Lower bounds from smaller clusters, for charges (+6, −3, −1, −2) of masses (∞, 1.5, 1, 1)

Four point charges move in continuous three-dimensional space, with H = Σ pᵢ²/2mᵢ + Σᵢ<ⱼ qᵢqⱼ/rᵢⱼ and ħ = 1. Particles 1 to 4 have charges +6, −3, −1, −2 and masses ∞, 1.5, 1, 1. E is the bottom of the spectrum. Labels such as 12 name groups of particles. Bound E by splitting H.

Bounds are rounded outwards (lower ones down, upper ones up). Gaps, and percentages of them, come from the printed numbers.

If H is split into pieces, E is at least the sum of their ground energies. An attraction −g/r with kinetic energy νk²/2, where the momentum k is conjugate to the separation, has the ground energy −g²/(2ν). An isolated pair has ν = 1/mᵢ + 1/mⱼ:
attracting pairs | g | ν | energy alone
12 | 18 | 2/3 | −243
13 | 6 | 1 | −18
14 | 12 | 1 | −72

Drop the repulsions (23, 24, 34) and divide each particle's kinetic energy equally among its attractions. Rounded down, the pairs get ν₁₂ = 2/3; ν₁₃ = ν₁₄ = 1, so E ≥ −½[324/(2/3) + 36/1 + 144/1] = −333.00. Letting each k mix in the other particles' momenta was found to gain under 2%.

A triple can also keep part of a repulsion. Each takes a positive part of the kinetic form, which fixes its three ν (rounded here, with their shares of the isolated values; the rest of each is spent in triples that lack that pair). Its energy is at least inf (hφ)/φ for its Hamiltonian h and any φ > 0 (Barta). Here log φ is a polynomial of 255 terms in compactified distances, and Bernstein expansions verify the infimum. With optimized shares:
123: potential −1.44/r₁₂ − 3.3/r₁₃ + 3/r₂₃, with ν₁₂ = 0.05371 (8.1%), ν₁₃ = 0.30515 (31%), ν₂₃ = 0.36242 (22%). Its pair 12 alone would have −19.30, and the triple is above −19.563.
124: potential −16.56/r₁₂ − 10.8/r₁₄ + 6/r₂₄, with ν₁₂ = 0.6129 (92%), ν₁₄ = 0.8480 (85%), ν₂₄ = 1.4498 (87%). Its pair 12 alone would have −223.7, and the triple is above −241.219.
134: potential −2.7/r₁₃ − 1.2/r₁₄ + 2/r₃₄, with ν₁₃ = 0.6912 (69%), ν₁₄ = 0.1516 (15%), ν₃₄ = 0.7304 (37%). Its pair 13 alone would have −5.273, and the triple is above −5.307.
So E ≥ −19.563 − 241.219 − 5.307 ≥ −266.09.

From above, 200 correlated Gaussians give E ≤ −265.24, in ball arithmetic. Relative to that energy:
pieces | E ≥ | gap | seconds
pairs, equal shares | −333.00 | 26% | –
triples | −266.09 | 0.32% | 59
Thus −266.09 ≤ E ≤ −265.24, from the row for triples. Triples close 99% of the gap that pairs leave.

The rest is uncertified. The triples' own trial energies add up to −265.39, so up to about 82% of their gap comes from bounding them, and the rest from the splitting. With the repulsions dropped, the best triples would give about −333. In the Gaussian state the repulsion is 4.11 (23), 38.8 (24) and 2.52 (34), or 67% of the pairs' gap of 67.76. Each triple's mean in that state exceeds its bound. The last column is the loss, relative to |E|, of the best splitting without that triple and its copies.
triple | mean | excess, over all copies | loss without it
123 | −19.436 | 0.127 | 3.7%
124 | −240.648 | 0.571 | 19%
134 | −5.161 | 0.146 | 1.5%

The relaxations' optimal ⟨1/r⟩, beside the Gaussian state's:
pairs | coupling | triples' optimum | Gaussians
12 | −18 | 27 | 26.6
13 | −6 | 1.5 | 1.39
14 | −12 | 7.4 | 7.39
23 | +3 | 1.5 | 1.37
24 | +6 | 6.4 | 6.47
34 | +2 | 1.3 | 1.26